Temple's inequality by Wick ordering in two dimensions

(a) A particle in two dimensions has H = −∇² + V with V = x⁴/10 + y⁴ + x² + xy/2 (ħ²/2m = 1). E₀ is its lowest energy. Enclose E₀ from the mean and variance of H in a Gaussian.
(b) As in (a), with V = x⁴/10 + y⁴ + x² + xy/2 + y².
(c) As in (a), with V = x⁴/10 + y⁴ + x² + xy/2 + 4y².

Bounds are rounded outwards (lower ones down, upper ones up), and energy variances are rounded up. Gaps and percentages come from the rounded numbers as printed.

(a) The ground state is unchanged by every reversal of coordinates that keeps V; let E₁ be the next such level. With V₀ = x² + y²,
  V − V₀ = (1/10)(x² − 5y²/2)² + (3/8)(y² − 4/3)² + (1/2)(xy + 1/2)² − 19/24
V₀'s first such excited state is the one that grows as x² times its Gaussian, at 1 + 1 + 2 + 2 = 6, so E₁ ≥ 6 − 19/24 > 26/5 = ρ. If E₁ ≥ ρ, then (H − E₀)(H − ρ) ≥ 0, so a state of mean energy η < ρ and variance σ² gives Temple's bounds η − σ²/(ρ − η) ≤ E₀ ≤ η.

If a Gaussian φ² gives x the variance α, the Wick powers :x²: = x² − α, :x³: = x³ − 3αx and :x⁴: = x⁴ − 6αx² + 3α² are orthogonal, with ⟨(:xⁿ:)²⟩ = n!αⁿ. Mixed powers are their products. In them, the constant term of Hφ/φ is η and the rest gives σ².

Take φ = e^(−x²/2 − y²), with variances (1/2, 1/4). Then
  Hφ/φ = x⁴/10 + y⁴ + xy/2 − 4y² + 3
    = (1/10):x⁴: + :y⁴: + (3/10):x²: + (1/2):xy: − (5/2):y²: + 181/80
  σ² = (1/10)²(3/2) + (3/32) + (3/10)²(1/2) + (1/2)²(1/8) + (5/2)²(1/8) ≤ 0.967
with 81% of that from :y²:. So η = 181/80 and E₀ ≥ 181/80 − 0.967/(26/5 − 181/80) > 1.933.

Take φ = e^(−x²/2 − 3y²/4), with variances (1/2, 1/3). Then
  Hφ/φ = x⁴/10 + y⁴ + xy/2 − 9y²/4 + 5/2
    = (1/10):x⁴: + :y⁴: + (3/10):x²: + (1/2):xy: − (1/4):y²: + 259/120
  σ² = (1/10)²(3/2) + (8/27) + (3/10)²(1/2) + (1/2)²(1/6) + (1/4)²(2/9) ≤ 0.412
with 72% of that from :y⁴:. So η = 259/120 and E₀ ≥ 259/120 − 0.412/(26/5 − 259/120) > 2.022.

So 2.022 ≤ E₀ ≤ 2.159, a gap of 6.5% of the zero-point energy (2.12). Numerically (uncertified) E₀ ≈ 2.1175. On the same scale the lower bounds 1.933 and 2.022 miss it by 8.7% and 4.5%, and the upper bounds 2.263 and 2.159 by 6.9% and 2.0%.

(b) With V₀ = x² + y²,
  V − V₀ = (1/10)(x² − 5y²/2)² + 3y⁴/8 + (1/2)(xy + 1/2)² − 1/8
V₀'s first such excited state is the one that grows as x² times its Gaussian, at 1 + 1 + 2 + 2 = 6, so E₁ ≥ 6 − 1/8 = 47/8 = ρ.

Take φ = e^(−x²/2 − y²), with variances (1/2, 1/4). Then
  Hφ/φ = x⁴/10 + y⁴ + xy/2 − 3y² + 3
    = (1/10):x⁴: + :y⁴: + (3/10):x²: + (1/2):xy: − (3/2):y²: + 201/80
  σ² = (1/10)²(3/2) + (3/32) + (3/10)²(1/2) + (1/2)²(1/8) + (3/2)²(1/8) ≤ 0.467
with 60% of that from :y²:. So η = 201/80 and E₀ ≥ 201/80 − 0.467/(47/8 − 201/80) > 2.373.

Take φ = e^(−3x²/5 − 9y²/10), with variances (5/12, 5/18). Then
  Hφ/φ = x⁴/10 + y⁴ − 11x²/25 + xy/2 − 56y²/25 + 3
    = (1/10):x⁴: + :y⁴: − (19/100):x²: + (1/2):xy: − (43/75):y²: + 2141/864
  σ² = (1/10)²(625/864) + (625/4374) + (19/100)²(25/72) + (1/2)²(25/216) + (43/75)²(25/162) ≤ 0.243
with 59% of that from :y⁴:. So η = 2141/864 and E₀ ≥ 2141/864 − 0.243/(47/8 − 2141/864) > 2.406.

So 2.406 ≤ E₀ ≤ 2.479, a gap of 3.0% of the zero-point energy. Numerically (uncertified) E₀ ≈ 2.4514. On the same scale the lower bounds 2.373 and 2.406 miss it by 3.2% and 1.9%, and the upper bounds 2.513 and 2.479 by 2.5% and 1.1%.

(c) With V₀ = x² + 4y²,
  V − V₀ = (1/10)(x² − 5y²/2)² + 3y⁴/8 + (1/2)(xy + 1/2)² − 1/8
V₀'s first such excited state is the one that grows as x² times its Gaussian, at 1 + 2 + 2 + 2 = 7, so E₁ ≥ 7 − 1/8 = 55/8 = ρ.

Take φ = e^(−x²/2 − y²), with variances (1/2, 1/4). Then
  Hφ/φ = x⁴/10 + y⁴ + xy/2 + 3
    = (1/10):x⁴: + :y⁴: + (3/10):x²: + (1/2):xy: + (3/2):y²: + 261/80
  σ² = (1/10)²(3/2) + (3/32) + (3/10)²(1/2) + (1/2)²(1/8) + (3/2)²(1/8) ≤ 0.467
with 60% of that from :y²:. So η = 261/80 and E₀ ≥ 261/80 − 0.467/(55/8 − 261/80) > 3.1332.

Take φ = e^(−7x²/12 − 7y²/6), with variances (3/7, 3/14). Then
  Hφ/φ = x⁴/10 + y⁴ − 13x²/36 + xy/2 − 13y²/9 + 7/2
    = (1/10):x⁴: + :y⁴: − (131/1260):x²: + (1/2):xy: − (10/63):y²: + 113/35
  σ² = (1/10)²(1944/2401) + (243/4802) + (131/1260)²(18/49) + (1/2)²(9/98) + (10/63)²(9/98) ≤ 0.088
with 58% of that from :y⁴:. So η = 113/35 and E₀ ≥ 113/35 − 0.088/(55/8 − 113/35) > 3.2044.

So 3.2044 ≤ E₀ ≤ 3.2286, a gap of 0.75% of the zero-point energy. Numerically (uncertified) E₀ ≈ 3.22054. On the same scale the lower bounds 3.1332 and 3.2044 miss it by 2.7% and 0.50%, and the upper bounds 3.2625 and 3.2286 by 1.3% and 0.25%.